Shooting with a truncated series for a Coulomb-plus-quadratic potential in two dimensions

(a) A particle in two dimensions has H = −∇² + V with V = 2r² − 2/r (ħ²/2m = 1). E₀ is its lowest energy. Enclose E₀ with a few terms of a Taylor series.
(b) As in (a), with V = 2r² − 6/r.
(c) As in (a), with V = 2r² − 10/r.

Bounds are rounded outwards (lower ones down, upper ones up). Gaps and percentages come from the rounded numbers as printed.

(a) The ground state has no node, so work among radial states. Here ∇²ψ = ψ″ + ψ′/r, with weight r.

Solve (H − E)Pφ = 0 by a series P = Σcₙrⁿ with c₀ = 1, and cut it off, leaving (H − E)Pφ = Rφ. If P > 0 and R ≥ 0, Barta's inequality gives E₀ ≥ E. If R ≤ 0 up to a first zero of P, then Pφ cut off there is a trial state, and E₀ ≤ E.

With E = −4 and φ = e^(−2r), n²cₙ = (4n − 4)cₙ₋₁ + 2cₙ₋₄. So c₁ = 0 and c₂ = 0/4 = 0. Stopping there,
  P = 1 > 0
  R = 2r² ≥ 0
so E₀ ≥ −4.

With E = −7/2 and φ = e^(−2r), n²cₙ = (4n − 4)cₙ₋₁ − (1/2)cₙ₋₂ + 2cₙ₋₄. So c₁ = 0, c₂ = (−1/2)/4 = −1/8, c₃ = (−1)/9 = −1/9 and c₄ = (−4/3 + 1/16 + 2)/16 = 35/768. Stopping there,
  P = 35r⁴/768 − r³/9 − r²/8 + 1 = (r − 8/3)²(35r²/768 + 19r/144 + 1813/16200) + (289/2025)(r − 61/51)² > 0
  R = 35r⁶/384 − 2r⁵/9 − 419r⁴/1536 + 113r³/144 = (35/384)r⁴(r − 2)² + (41/288)r³(r − 7/3)² + 373r⁴/13824 + 25r³/2592 ≥ 0
so E₀ ≥ −7/2 = −3.5.

With E = −10/3 and φ = e^(−5r/2), n²cₙ = (5n − 9/2)cₙ₋₁ − (35/12)cₙ₋₂ + 2cₙ₋₄. So c₁ = (1/2) = 1/2, c₂ = (11/4 − 35/12)/4 = −1/24 and c₃ = (−7/16 − 35/24)/9 = −91/432. Stopping there,
  P(3) = 1 + 3/2 − 3/8 − 91/16 < 0
  −R = 91r⁵/216 + r⁴/12 − 8369r³/5184 + 247r²/216 = (91/216)r³(r − 1)² + (25/27)r²(r − 11/10)² + 7r³/5184 + 5r²/216 ≥ 0 up to r = 3
so E₀ ≤ −10/3 < −3.333.

So −3.500 ≤ E₀ ≤ −3.333, a gap of 3.4% of the kinetic energy (4.96). Numerically (uncertified) E₀ ≈ −3.3962. On the same scale the lower bounds −4.000 and −3.500 miss it by 12% and 2.1%, and the upper by 1.3%.

(b) With E = −36 and φ = e^(−6r), n²cₙ = (12n − 12)cₙ₋₁ + 2cₙ₋₄. So c₁ = 0 and c₂ = 0/4 = 0. Stopping there,
  P = 1 > 0
  R = 2r² ≥ 0
so E₀ ≥ −36.

With E = −359/10 and φ = e^(−6r), n²cₙ = (12n − 12)cₙ₋₁ − (1/10)cₙ₋₂ + 2cₙ₋₄. So c₁ = 0, c₂ = (−1/10)/4 = −1/40 and c₃ = (−3/5)/9 = −1/15. Stopping there,
  P(3) = 1 − 9/40 − 9/5 < 0
  −R = 2r⁵/15 + r⁴/20 − r³/150 + 159r²/400 = (2/15)r³(r + 3/16)² + r²(159/400 − 109r/9600) ≥ 0 up to r = 3
so E₀ ≤ −359/10 = −35.9.

So −36.000 ≤ E₀ ≤ −35.900, a gap of 0.28% of the kinetic energy (36.2). Numerically (uncertified) E₀ ≈ −35.9171. On the same scale the lower bound misses it by 0.23%, and the upper by 0.047%.

(c) With E = −100 and φ = e^(−10r), n²cₙ = (20n − 20)cₙ₋₁ + 2cₙ₋₄. So c₁ = 0 and c₂ = 0/4 = 0. Stopping there,
  P = 1 > 0
  R = 2r² ≥ 0
so E₀ ≥ −100.

With E = −999/10 and φ = e^(−10r), n²cₙ = (20n − 20)cₙ₋₁ − (1/10)cₙ₋₂ + 2cₙ₋₄. So c₁ = 0, c₂ = (−1/10)/4 = −1/40 and c₃ = (−1)/9 = −1/9. Stopping there,
  P(3) = 1 − 9/40 − 3 < 0
  −R = 2r⁵/9 + r⁴/20 − r³/90 + 5597r²/1200 = (2/9)r³(r + 9/80)² + r²(5597/1200 − 401r/28800) ≥ 0 up to r = 3
so E₀ ≤ −999/10 = −99.9.

So −100.000 ≤ E₀ ≤ −99.900, a gap of 0.10% of the kinetic energy (100). Numerically (uncertified) E₀ ≈ −99.9700. On the same scale the lower bound misses it by 0.030%, and the upper by 0.070%.